Two qubits with YY coupling, and one mode with longitudinal coupling

With Pauli matrices X, Y, Z and an untruncated oscillator a, in units of a's quantum,
H = 0.5(Z₁ + Z₂) − 0.5Y₁Y₂ + a†a + (Z₁ + 0.5Z₂)(a + a†).
Bound the ground energy E from below, by sums of squares and by constraints on the ground state's moments.

Bounds are rounded outwards (lower ones down, upper ones up). Gaps and percentages come from the printed numbers.

H is real and commutes with Z₁Z₂. A Ritz state with up to 16 quanta gives E ≤ −3.27468220, which is S ≈ 2.16 below the uncoupled level at −1.118. Dropping the square A†A with A = Z₁ + 0.5Z₂ + a leaves −1.25 + 0.5(Z₁ + Z₂) − 0.5Y₁Y₂ − Z₁Z₂, so E ≥ −3.3681, a gap of 0.043 S.

Any other squares A†A may be dropped too, if what remains acts on the qubits alone. Letting A combine a, a† and qubit operators of the same symmetry gives −3.2810, closing 93% of that gap. Further terms in A, the best pair first, with the runners-up in brackets:
Z₁a and Z₁a†: −3.2746880, 99.99% closed (in their place, the pair with Z₂a would reach about −3.2746880 and that with X₁X₂a −3.2791732).

Allowing every A that is linear in the oscillator is the same as minimizing ⟨H⟩ over moments of degree 2 with all ⟨A†A⟩ ≥ 0, and gives −3.2746838. An eigenstate also has ⟨[H, O]⟩ = 0.
A ground state has ⟨O†[H, O]⟩ ≥ 0 as well, since O cannot lower its energy. One case limits the fourth moment:
O = a²: ⟨2Z₁a†²a + Z₂a†²a + 2a†²a²⟩ ≤ 0.

In the table O runs over the products whose commutator fits the degree, and ⟨Oᵢ†[H, Oⱼ]⟩ is a positive matrix. A row keeps the bound from a subset of its constraints if that came out higher.
constraints | moments | lower bound | gap/S | time
degree 2: squares | 27 | −3.2746838 | 7.4e-7 | 10 ms
and [H, O] | 27 | −3.27468283 | 2.9e-7 | 20 ms
and O†[H, O] | 27 | −3.27468283 | 2.9e-7 | 40 ms
degree 4: squares alone | 65 | −3.2746838 | 7.4e-7 | 30 ms
and O†[H, O] for O = a² | 65 | −3.27468277 | 2.6e-7 | 30 ms
and [H, O] | 65 | −3.27468247 | 1.3e-7 | 30 ms
and O†[H, O] | 65 | −3.27468247* | 1.3e-7 | 90 ms
*Proved, but the solver was too inaccurate to tell whether these constraints give more.
Squares of degree 4 alone gain nothing, as their quartic terms cannot cancel. The solver's residuals are bounded with the ground state's ‖aᵏψ‖ ≤ 1.5ᵏ, which follows from taking those powers for O. Maximizing ⟨H⟩ under the last row's constraints gives E ≤ −3.2746796 with no trial state.

With ⟨H⟩ held below the Ritz bound, the sixth row encloses these moments of the equal mixture of ground states:
moment | first row's optimum (uncertified) | proved
⟨Z₁⟩ | −0.995 | [−0.9947, −0.9946]
⟨Z₂⟩ | −0.995 | [−0.9947, −0.9946]
⟨Y₁Y₂⟩ | 0.099 | [0.0986, 0.0987]
⟨Z₁a⟩ | −1.486 | [−1.4857, −1.4856]
⟨Z₂a⟩ | −1.486 | [−1.4857, −1.4856]
⟨a²⟩ | 2.228 | [2.2284, 2.2285]
⟨a†a⟩ | 2.226 | [2.2261, 2.2262]